How much charge puts NeLi¹²⁺'s 4fφ level at −32/9?

An electron in ℝ³ has H = −½Δ − λ(10/r_A + 3/r_B) in atomic units, with A and B fixed 1.5 apart. 4fφ is the lowest level with axial angular momentum 3. We enclose the coupling λ at which its energy is −32/9.

Bounds are rounded outwards (lower ones down, upper ones up), and the denominator ⟨P·WP⟩ is rounded down. Gaps come from the printed bounds.

Put ξ = (r_A+r_B)/1.5, η = (r_B−r_A)/1.5 and ψ = (x+iy)³e^(−2ξ)P(ξ,η), with AB along z. Times 2r_Ar_B, the equation becomes LP = λWP, with W = 19.5ξ + 10.5η ≥ 9 and
LP = −(ξ²−1)(P_ξξ − 4P_ξ) − 8ξ(P_ξ − 2P) − (1−η²)(P_ηη − 4P) + 8ηP_η.
L is symmetric for the weight [(ξ²−1)(1−η²)]³e^(−4ξ), under which ξ and η are independent, with ⟨ξ⟩ = 2141/940, ⟨ξ²⟩ = 2611/470, ⟨ξ³⟩ = 27311/1880, ⟨ξ⁴⟩ = 153161/3760, ⟨η²⟩ = 1/9, ⟨η⁴⟩ = 1/33, ⟨η⁶⟩ = 5/429, ⟨η⁸⟩ = 7/1287 and ⟨η¹⁰⟩ = 7/2431.

λ is the lowest eigenvalue of this problem, and Temple's bound needs a floor ρ under the second. The values of 1/λ are the eigenvalues of the attraction relative to −½Δ + 32/9. For one charge Z they are (3/8)Z times 1/4 (once), 1/5, 1/6, …, from hydrogen's levels at m = 3. By Weyl's inequality, the sum's second is at most A's second plus B's first. So 1/λ₂ ≤ (15/4)(1/5) + (9/8)(1/4), and ρ = 32/33 will do. Adding the two top ones already gives λ ≥ 32/39.

L acts as
L(1) = 4 + 16ξ − 4η²,
L(η) = 12η + 16ξη − 4η³,
L(η²) = −2 + 22η² + 16ξη² − 4η⁴,
L(ξ) = −4 − 4ξ + 20ξ² − 4ξη²,
L(η³) = −6η + 34η³ + 16ξη³ − 4η⁵,
so P = 12 + ξ + 15η + 10η² + 4η³ has LP = 24 + 188ξ + 156η + 20ξ² + 240ξη + 172η² + 156ξη² + 76η³ + 64ξη³ − 40η⁴ − 16η⁵ and WP = 234ξ + 126η + 19.5ξ² + 303ξη + 157.5η² + 195ξη² + 105η³ + 78ξη³ + 42η⁴.
Then ⟨P·LP⟩/⟨P·WP⟩ ≈ 11120.14/12759.99, the mean, is between 0.87148 and 0.87149, so λ ≤ 0.87149. The residual f = LP − 0.87WP is
24 − 15.58ξ + 46.38η + 3.035ξ² − 23.61ξη + 34.975η² − 13.65ξη² − 15.35η³ − 3.86ξη³ − 76.54η⁴ − 16η⁵.
Averaged over η, f² is about 842.45 − 1095.4ξ + 518.47ξ² − 103.78ξ³ + 9.2112ξ⁴, and its exact coefficients give ⟨f²⟩ ≤ 95.4. The variance is at most ⟨f²/W⟩/⟨P·WP⟩, and W ≥ 9 puts that under 95.4/(9×12759.99) ≤ 0.000831. Temple's bound, mean − variance/(ρ − mean), is λ ≥ 0.87148 − 0.000831/(32/33 − 0.87149) ≥ 0.8630.

Goerisch's device recovers what W ≥ 9 wastes: for any polynomial w, ⟨f²/W⟩ ≤ 2⟨fw⟩ − ⟨Ww²⟩ + ⟨(f−Ww)²⟩/9. From 10.6 at w = 0, the best w of degrees (0,1) in ξ and η gives 5.46 (λ ≥ 0.86712), (1,2) gives 3.01 (λ ≥ 0.86907), (1,4) gives 2.40 (λ ≥ 0.86956), (2,6) gives 1.93 (λ ≥ 0.86993) and (4,8) gives 1.86 (λ ≥ 0.86999).

At w = 0, dropping any term but the 12 from 12 + ξ + 15η + 10η² + 4η³ leaves [0.501, 0.897] without 15η, [0.781, 0.876] without 10η², [0.860, 0.872] without ξ and [0.854, 0.873] without 4η³.

Lehmann's method maximizes Temple's bound over all P of given degrees in ξ and η, still with ρ = 32/33. The small w has the same degrees as P, and the large w, which the gap refers to, one more in ξ and two more in η. Each row raises whichever degree turns out to help more.
degrees | λ ≥ (small w) | λ ≥ (large w) | λ ≤ | gap/λ | time
(0,0) | 0.508 | 0.807 | 0.901 | 11% | 1 ms
(0,1) | 0.817 | 0.858 | 0.876 | 2.1% | 2 ms
(0,2) | 0.8567 | 0.8673 | 0.8718 | 0.52% | 3 ms
(1,2) | 0.8660 | 0.8692 | 0.8712 | 0.23% | 8 ms
(1,3) | 0.86996 | 0.87054 | 0.87081 | 0.031% | 10 ms
(1,4) | 0.87040 | 0.87066 | 0.87080 | 0.016% | 20 ms
(2,4) | 0.870717 | 0.870758 | 0.870778 | 0.0023% | 40 ms
(3,4) | 0.8707473 | 0.8707683 | 0.8707764 | 0.00093% | 70 ms
(3,5) | 0.8707707 | 0.8707741 | 0.8707759 | 0.00021% | 0.1 s

By scaling, charges 10 and 3 at the distance 1.5λ have the energy (−32/9)/λ². By the virial theorem, distance times energy falls as they part, so NeLi¹²⁺ at 1.5 has 4fφ below (−32/9)/0.870776 ≤ −4.083.